Pairing of 19 active electrons in Hückel levels of a truncated icosahedron: quasi-spin bounds

Above a frozen core, the model keeps six levels (g_g+h_g, h_u, t_1u, t_1g, h_g, t_2u) at ε = 0, 0.38, 1.14, 1.38, 2.3, 2.44 (in model units), with room for 9, 5, 3, 3, 5, 3 time-reversed pairs. Of the 19 electrons, one in t_2u stays unpaired (seniority 1), and its fixed energy 2.44 is left out. With p_j pairs in level j, and S₊ = Σ S_j₊ creating a pair in any state,
H = 0.76 p₂ + 2.28 p₃ + 2.76 p₄ + 4.6 p₅ + 4.88 p₆ − G S₊S₋, G = 0.25.
Bound the lowest energy E in this sector.

Bounds are rounded outwards (lower ones down, upper ones up), and the terms that go into them to the safe side. Gaps come from the printed numbers, unless stated otherwise.

Blocking leaves Ω = 9, 5, 3, 3, 5, 2 places for 9 pairs. The levels are quasi-spins 9/2, 5/2, 3/2, 3/2, 5/2, 1, with S_j₊S_j₋ = p_j(Ω_j − p_j + 1). The Fermi sea p = (9, 0, 0, 0, 0, 0) gives E ≤ 0 − 0.25·(9·1) = −2.25. The total quasi-spin is ≤ 27/2, so its Casimir gives S₊S₋ ≤ 9·19 = 171 and E ≥ 0 − 0.25·171 = −42.75. The state φ that attains 171 fills each level to 1/3, and has energy (1/3)·51.68 − 42.75 ≤ −25.52.

Pair vibrations (RPA). Close the lowest two levels, with 14 pairs and energy 3.8. Let b = S_j₋/√Ω_j above and S_j₊/√Ω_j below. Then b†b is at most the number of excitations and [b, b†] ≤ 1, so Bogoliubov's sum of squares for true bosons, if stable, still bounds H from below. Give the bosons the coupling 0.041, and bound the other 0.209 of G by the Casimir. The modes solve
9/z + 5/(z − 0.76) + 3/(2.28 − z) + 3/(2.76 − z) + 5/(4.6 − z) + 2/(4.88 − z) = 1/0.041.
At z = 1.249 the left side is at most 7.206 + 10.225 + 2.910 + 1.986 + 1.493 + 0.551 < 1/0.041, so this chemical potential is stable, and the roots below that are ≤ 0.293 and 1.249. Their shifts from the closed levels give the zero-point energy, and the five missing pairs count at the chemical potential, so E ≥ 3.8 − 5·1.249 − (0.293 − 0) − (1.249 − 0.76) − 0.209·171 ≥ −38.97.

Cauchy–Schwarz. With weights w = 0.33, 0.2, 0.12, 0.12, 0.16, 0.07 of sum 1, S₊S₋ ≤ Σ S_j₊S_j₋/w_j, so H ≥ Σ f_j(p_j) with convex f_j:
f₁ = −(0.25/0.33) p(10 − p), increments −6.82, −5.30, −3.79, −2.27, …, 5.30
f₂ = 0.76 p − (0.25/0.2) p(6 − p), increments −5.49, −2.99, −0.49, 2.01, 4.51
f₃ = 2.28 p − (0.25/0.12) p(4 − p), increments −3.97, 0.20, 4.36
f₄ = 2.76 p − (0.25/0.12) p(4 − p), increments −3.49, 0.68, 4.84
f₅ = 4.6 p − (0.25/0.16) p(6 − p), increments −3.21, −0.09, 3.04, 6.16, 9.29
f₆ = 4.88 p − (0.25/0.07) p(3 − p), increments −2.26, 4.88
The 9 smallest increments end at −2.27 (next: −2.26) and give p = (4, 2, 1, 1, 1, 0), so E ≥ −18.182 − 8.48 − 3.97 − 3.49 − 3.213 + 0 ≥ −37.34.

Two-level pieces. Write H as a sum of five pieces, each with one step of the spectrum and a share of G, so that E is at least the sum of their minima. With q pairs above level k, a piece is tridiagonal in q, for two quasi-spins that Perron–Frobenius makes maximal.
k | piece | quasi-spins | q | lowest ≥
1 | 0.76 q − 0.0475 S₊S₋ | 9/2, 9 | 0 to 9 | −4.223
2 | 1.52 q − 0.0925 S₊S₋ | 7, 13/2 | 0 to 9 | −10.641
3 | 0.48 q − 0.0275 S₊S₋ | 17/2, 5 | 0 to 9 | −3.519
4 | 1.84 q − 0.08 S₊S₋ | 10, 7/2 | 0 to 7 | −10.931
5 | 0.28 q − 0.0025 S₊S₋ | 25/2, 1 | 0 to 2 | −0.389
Piece 4 has diagonal (−8.64, −7.04, −5.12, −2.88, −0.32, 2.56, 5.76, 9.28) and off-diagonal −0.08·(√756, √1248, √1470, √1440, √1200, √816, √378). Shifted by 10.931, its pivots are 2.29, 1.78, 1.32, 0.932, 0.721, 2.83, 14.8, 20 > 0.
Piece 5 has diagonal (−0.3825, −0.085, 0.2225) and off-diagonal −0.0025·(√306, √288). Shifted by 0.389, its pivots are 0.00650, 0.00977, 0.43 > 0.
Summing all five, E ≥ −29.71.

Barta. No off-diagonal element of H is positive, so E is at least the least local energy Hψ/ψ of any ψ > 0. With the amplitude Π x_j^p_j on each placement of the 9 pairs, Hψ/ψ = Σ 2ε_j p_j − G[9 + (Σ p_j/x_j)(Σ (Ω_j − p_j) x_j)]. For x = 1, 0.871, 0.693, 0.656, 0.534, 0.518, the five lowest of the 974 fillings p and the highest are
(4, 5, 0, 0, 0, 0): 3.8 − 0.25·(9 + 9.741·12.753) ≥ −29.51
(9, 0, 0, 0, 0, 0): 0 − 0.25·(9 + 9·12.108) ≥ −29.50
(5, 4, 0, 0, 0, 0): 3.04 − 0.25·(9 + 9.593·12.624) ≥ −29.49
(0, 5, 3, 1, 0, 0): 13.4 − 0.25·(9 + 11.594·14.018) ≥ −29.49
(8, 1, 0, 0, 0, 0): 0.76 − 0.25·(9 + 9.149·12.237) ≥ −29.48
(5, 0, 0, 0, 2, 2): 18.96 − 0.25·(9 + 12.607·14.004) ≥ −27.43
So E ≥ −29.51.

The projected BCS state (S₁₊ + 0.88 S₂₊ + 0.7 S₃₊ + 0.65 S₄₊ + 0.51 S₅₊ + 0.49 S₆₊)⁹|blocked⟩/9! has a squared norm of about 64130, the t⁹ coefficient of (1 + t)⁹ (1 + 0.7744 t)⁵ (1 + 0.49 t)³ (1 + 0.4225 t)³ (1 + 0.2601 t)⁵ (1 + 0.2401 t)². It has ⟨p⟩ ≈ 4.16, 1.98, 0.870, 0.779, 0.877, 0.328 and, from unrounded values, Σ 2ε_j⟨p_j⟩ ≤ 11.274 and ⟨S₊S₋⟩ ≥ 159.51721, so E ≤ 11.274 − 0.25·159.51721 ≤ −28.6053. Barta's least and greatest local energies Hψ/ψ for a converged ψ > 0 (974 components, 30 ms) give −28.6069 ≤ E ≤ −28.6068, with ⟨p⟩ ≈ 4.15, 1.99, 0.866, 0.780, 0.877, 0.331. That upper bound is a gain of 26.3568 on the sea, of which this projected state misses 0.0057%.

The column G = 0.25 gives the gap from each lower bound above to −28.6068, as a share of that gain. The other two use their own gains, and retuned, unrounded bounds.
method | G = 0.0625 | G = 0.25 | G = 1 | time
Casimir | 405% | 54% | 11% | <1 ms
bosons | 216% | 39% | 8.7% | 0.1 s
Cauchy–Schwarz | 35% | 33% | 28% | 60 ms
two-level pieces | 65% | 4.2% | 0.22% | 90 ms
Barta | 46% | 3.4% | 0.20% | 20 ms